Concavity between exact solutions for a sextic potential in three dimensions

(a) A particle in three dimensions has H = −∇² + V with V = 9r⁶ − 12r⁴ − 23r² (ħ²/2m = 1). E₀ is its lowest energy with angular momentum ℓ = 1. Enclose E₀ using nearby potentials whose lowest states are known in closed form.
(b) As in (a), with V = 9r⁶ − 12r⁴ − 29r² and ℓ = 2.
(c) As in (a), with V = 9r⁶ − 12r⁴ − 35r² and ℓ = 3.

Bounds, including those on roots, are rounded outwards (lower ones down, upper ones up). Gaps and percentages come from the rounded numbers as printed.

(a) Writing ψ = rYf(r), with Y a spherical harmonic, makes f a radial function in 5 dimensions, with ∇²f = f″ + 4f′/r and weight r⁴.

Let λ be the coefficient of r² in V, here −23. The lowest level E(λ) is a minimum of linear functions, so it is concave. With φ = e^(r² − 3r⁴/4),
  Hφ = [(λ + 17)r² − 10]φ
  H(r²φ) = [(λ + 29)r⁴ − 18r² − 10]φ
  H(r⁴φ) = [(λ + 41)r⁶ − 26r⁴ − 28r²]φ
At λ = −12N − 17, H keeps polynomials of degree N in r², times φ. The N + 1 eigenfunctions so found have at most N nodes, so they are the lowest.

N = 0, λ = −17: E = −10.

N = 1, λ = −29: the matrix [[−10, −10], [−12, −18]] has the characteristic polynomial E² + 28E + 60, with lowest root −14 − 2√34, between −25.662 and −25.6619.

N = 2, λ = −41: the matrix [[−10, −10, 0], [−24, −18, −28], [0, −12, −26]] has the characteristic polynomial E³ + 54E² + 332E − 4920, with lowest root between −43.8782 and −43.8781.

The chord from N = 0 to 1 lies under the curve, so E₀ ≥ (1/2)(−10) + (1/2)(−25.662) ≥ −17.831. The chord from N = 2 to 1, continued, lies over it: E₀ ≤ (3/2)(−25.6619) − (1/2)(−43.8782) ≤ −16.5537.

A trial state does better. Take f = φ = r⁵ e^(−3r²), so that f′/φ = 5/r − 6r. Averaging over the normalized φ², ⟨rⁿ⁺²⟩/⟨rⁿ⟩ = (n + 15)/12, so ⟨1/r²⟩ = 12/13, ⟨r²⟩ = 5/4, ⟨r⁴⟩ = 85/48 and ⟨r⁶⟩ = 1615/576. Then
  kinetic = ⟨36r² − 60 + 25/r²⟩ = 45 − 60 + 300/13 = 105/13
  potential = ⟨9r⁶ − 12r⁴ − 23r²⟩ = 1615/64 − 85/4 − 115/4 = −1585/64
and E₀ ≤ 105/13 − 1585/64 = −13885/832 < −16.6887.

So −17.8310 ≤ E₀ ≤ −16.6887, a gap of 8.3% of the height above the bottom of the well (13.7). Numerically (uncertified) E₀ ≈ −17.48846. On the same scale the lower bound misses it by 2.5%, and the upper bounds −16.5537 and −16.6887 by 6.8% and 5.8%.

(b) Writing ψ = r²Yf(r), with Y a spherical harmonic, makes f a radial function in 7 dimensions, with ∇²f = f″ + 6f′/r and weight r⁶.

Let λ be the coefficient of r² in V, here −29. With φ = e^(r² − 3r⁴/4),
  Hφ = [(λ + 23)r² − 14]φ
  H(r²φ) = [(λ + 35)r⁴ − 22r² − 14]φ
  H(r⁴φ) = [(λ + 47)r⁶ − 30r⁴ − 36r²]φ
At λ = −12N − 23, H keeps polynomials of degree N in r², times φ.

N = 0, λ = −23: E = −14.

N = 1, λ = −35: the matrix [[−14, −14], [−12, −22]] has the characteristic polynomial E² + 36E + 140, with lowest root −18 − 2√46, between −31.5647 and −31.5646.

N = 2, λ = −47: the matrix [[−14, −14, 0], [−24, −22, −36], [0, −12, −30]] has the characteristic polynomial E³ + 66E² + 620E − 6888, with lowest root between −51.2954 and −51.2953.

The chord from N = 0 to 1 lies under the curve, so E₀ ≥ (1/2)(−14) + (1/2)(−31.5647) ≥ −22.7824. The chord from N = 2 to 1, continued, lies over it: E₀ ≤ (3/2)(−31.5646) − (1/2)(−51.2954) ≤ −21.6992.

A trial state does better. Take f = φ = r⁸ e^(−15r²/4), so that f′/φ = 8/r − 15r/2. Averaging over the normalized φ², ⟨rⁿ⁺²⟩/⟨rⁿ⟩ = (n + 23)/15, so ⟨1/r²⟩ = 5/7, ⟨r²⟩ = 23/15, ⟨r⁴⟩ = 23/9 and ⟨r⁶⟩ = 23/5. Then
  kinetic = ⟨225r²/4 − 120 + 64/r²⟩ = 345/4 − 120 + 320/7 = 335/28
  potential = ⟨9r⁶ − 12r⁴ − 29r²⟩ = 207/5 − 92/3 − 667/15 = −506/15
and E₀ ≤ 335/28 − 506/15 = −9143/420 < −21.7690.

So −22.7824 ≤ E₀ ≤ −21.7690, a gap of 5.7% of the height above the bottom of the well (17.8). Numerically (uncertified) E₀ ≈ −22.49858. On the same scale the lower bound misses it by 1.6%, and the upper bounds −21.6992 and −21.7690 by 4.5% and 4.1%.

(c) Writing ψ = r³Yf(r), with Y a spherical harmonic, makes f a radial function in 9 dimensions, with ∇²f = f″ + 8f′/r and weight r⁸.

Let λ be the coefficient of r² in V, here −35. With φ = e^(r² − 3r⁴/4),
  Hφ = [(λ + 29)r² − 18]φ
  H(r²φ) = [(λ + 41)r⁴ − 26r² − 18]φ
  H(r⁴φ) = [(λ + 53)r⁶ − 34r⁴ − 44r²]φ
At λ = −12N − 29, H keeps polynomials of degree N in r², times φ.

N = 0, λ = −29: E = −18.

N = 1, λ = −41: the matrix [[−18, −18], [−12, −26]] has the characteristic polynomial E² + 44E + 252, with lowest root −22 − 2√58, between −37.2316 and −37.2315.

N = 2, λ = −53: the matrix [[−18, −18, 0], [−24, −26, −44], [0, −12, −34]] has the characteristic polynomial E³ + 78E² + 1004E − 8280, with lowest root between −58.3687 and −58.3686.

The chord from N = 0 to 1 lies under the curve, so E₀ ≥ (1/2)(−18) + (1/2)(−37.2316) ≥ −27.6158. The chord from N = 2 to 1, continued, lies over it: E₀ ≤ (3/2)(−37.2315) − (1/2)(−58.3687) ≤ −26.6629.

A trial state does better. Take f = φ = r¹⁰ e^(−9r²/2), so that f′/φ = 10/r − 9r. Averaging over the normalized φ², ⟨rⁿ⁺²⟩/⟨rⁿ⟩ = (n + 29)/18, so ⟨1/r²⟩ = 2/3, ⟨r²⟩ = 29/18, ⟨r⁴⟩ = 899/324 and ⟨r⁶⟩ = 9889/1944. Then
  kinetic = ⟨81r² − 180 + 100/r²⟩ = 261/2 − 180 + 200/3 = 103/6
  potential = ⟨9r⁶ − 12r⁴ − 35r²⟩ = 9889/216 − 899/27 − 1015/18 = −3161/72
and E₀ ≤ 103/6 − 3161/72 = −1925/72 < −26.7361.

So −27.6158 ≤ E₀ ≤ −26.7361, a gap of 3.9% of the height above the bottom of the well (22.6). Numerically (uncertified) E₀ ≈ −27.36930. On the same scale the lower bound misses it by 1.1%, and the upper bounds −26.6629 and −26.7361 by 3.1% and 2.8%.